Anticommutation bounds for Ising bonds with mixed axes in a field on a tetrahedron with a bridging site beside each edge

With Pauli matrices X, Y, Z on 10 sites, H is the sum of
2XᵢXⱼ on i–j = 1–4, 1–6, 3–4, 3–6, 4–7, 4–10
ZᵢZⱼ on i–j = 1–3, 2–4, 2–9, 4–9
YᵢYⱼ on i–j = 1–2, 1–5, 1–7, 2–3, 2–5, 2–8, 3–8, 3–10
−Zᵢ on every site
Bound its lowest eigenvalue E₀.

Bounds, including those on the stars' eigenvalues, are rounded outwards (lower ones down, upper ones up). Percentages come from the printed bounds.

The 28 terms alone give E₀ ≥ −6×2 − 22×1 = −34. If strings P anticommute in pairs, (Σ cP)² = Σ c². Split H into such groups, and add up their minima:
  2X₁X₄ + Z₁Z₃ + Y₁Y₂ ≥ −√6
  2X₁X₆ + Y₁Y₅ − Z₁ ≥ −√6
  2X₃X₄ + Z₂Z₄ + Y₂Y₃ ≥ −√6
  2X₃X₆ + Y₃Y₈ − Z₃ ≥ −√6
  2X₄X₇ + Y₁Y₇ − Z₇ ≥ −√6
  2X₄X₁₀ + Y₃Y₁₀ − Z₁₀ ≥ −√6
  Z₂Z₉ + Y₂Y₈ ≥ −√2
  Y₂Y₅ − Z₅ ≥ −√2
  the 6 terms left, one by one, ≥ −6
So E₀ ≥ −6×√6 − 2×√2 − 6×1 ≥ −23.526.

Halving some terms between two groups does better:
  2X₁X₄ + Z₂Z₄ + Y₁Y₂ ≥ −√6
  X₁X₆ + Y₁Y₅ − Z₁ ≥ −√3
  X₁X₆ − Z₆ ≥ −√2
  2X₃X₄ + Y₃Y₈ − Z₃ ≥ −√6
  2X₃X₆ + Z₁Z₃ + Y₂Y₃ ≥ −√6
  X₄X₇ + Y₁Y₇ − Z₇ ≥ −√3
  X₄X₇ − Z₄ ≥ −√2
  X₄X₁₀ + Z₄Z₉ ≥ −√2
  X₄X₁₀ + Y₃Y₁₀ − Z₁₀ ≥ −√3
  Z₂Z₉ + 0.5Y₂Y₅ ≥ −√1.25
  0.5Y₂Y₅ − Z₅ ≥ −√1.25
  0.5Y₂Y₈ − Z₂ ≥ −√1.25
  0.5Y₂Y₈ − Z₈ ≥ −√1.25
  −Z₉ ≥ −1
So E₀ ≥ −3×√6 − 3×√3 − 3×√2 − 4×√1.25 − 1 ≥ −22.260.

Or split H into stars, each with the field on a site and half of each of its bonds. Their lowest eigenvalues are at least −2.916 for {1,3}, −2.829 for {2}, −4.473 for {4}, −1.415 for {5,8}, −2.237 for {6}, −1.5 for {7,10} and −2 for {9}, so E₀ ≥ −23.201.

From above, take a stabilizer state with Z₂ = Z₅ = Z₈ = +1 and X₁X₄ = X₁X₆ = X₃X₄ = X₄X₇ = X₄X₁₀ = Z₂Z₉ = −1. Then X₃X₆ = X₁X₄·X₁X₆·X₃X₄ = −1 and Z₉ = Z₂Z₉·Z₂ = −1 (frustrated). The other 17 terms average 0, as each anticommutes with one of these (Z₁Z₃ with X₁X₄, Z₂Z₄ with X₁X₄, Z₄Z₉ with X₁X₄, Y₁Y₂ with Z₂, Y₁Y₅ with Z₅, Y₁Y₇ with X₁X₄, Y₂Y₃ with Z₂, Y₂Y₅ with Z₂, …). So E₀ ≤ −6×2 − 4×1 + 1 = −15.

Diagonalization certifies −17.04795 ≤ E₀ ≤ −17.04794. Relative to that upper bound, the groups are 31% off, the stars 36% and the stabilizer state 12%. A moment bound minimizes ⟨H⟩ requiring only ⟨O†O⟩ ≥ 0, for O in the span of 1 and:
  the 30 single Paulis (76 moments after symmetry): E₀ ≥ −21.124, 24% off
  the 28 terms, knowing only which anticommute (Lovász): E₀ ≥ −22.079, 30% off
  the terms, with their true products (172 moments): E₀ ≥ −17.872, 4.8% off
  + all strings on a site or bond (1009 moments, 1 s): E₀ ≥ −17.124, 0.45% off
  + products of touching terms (1429 moments, 2 s): E₀ ≥ −17.067, 0.11% off
  + products of any two terms (4754 moments, 69 s): E₀ ≥ −17.04847, 0.0031% off

Uncertified means of each type of term:
term | Lovász | last relaxation | a ground state
XX | −0.726 | −0.906 | −0.906
ZZ | −0.638 | −0.050 | −0.146
YY | −0.479 | −0.232 | −0.232
Z | 0.698 | 0.412 | 0.374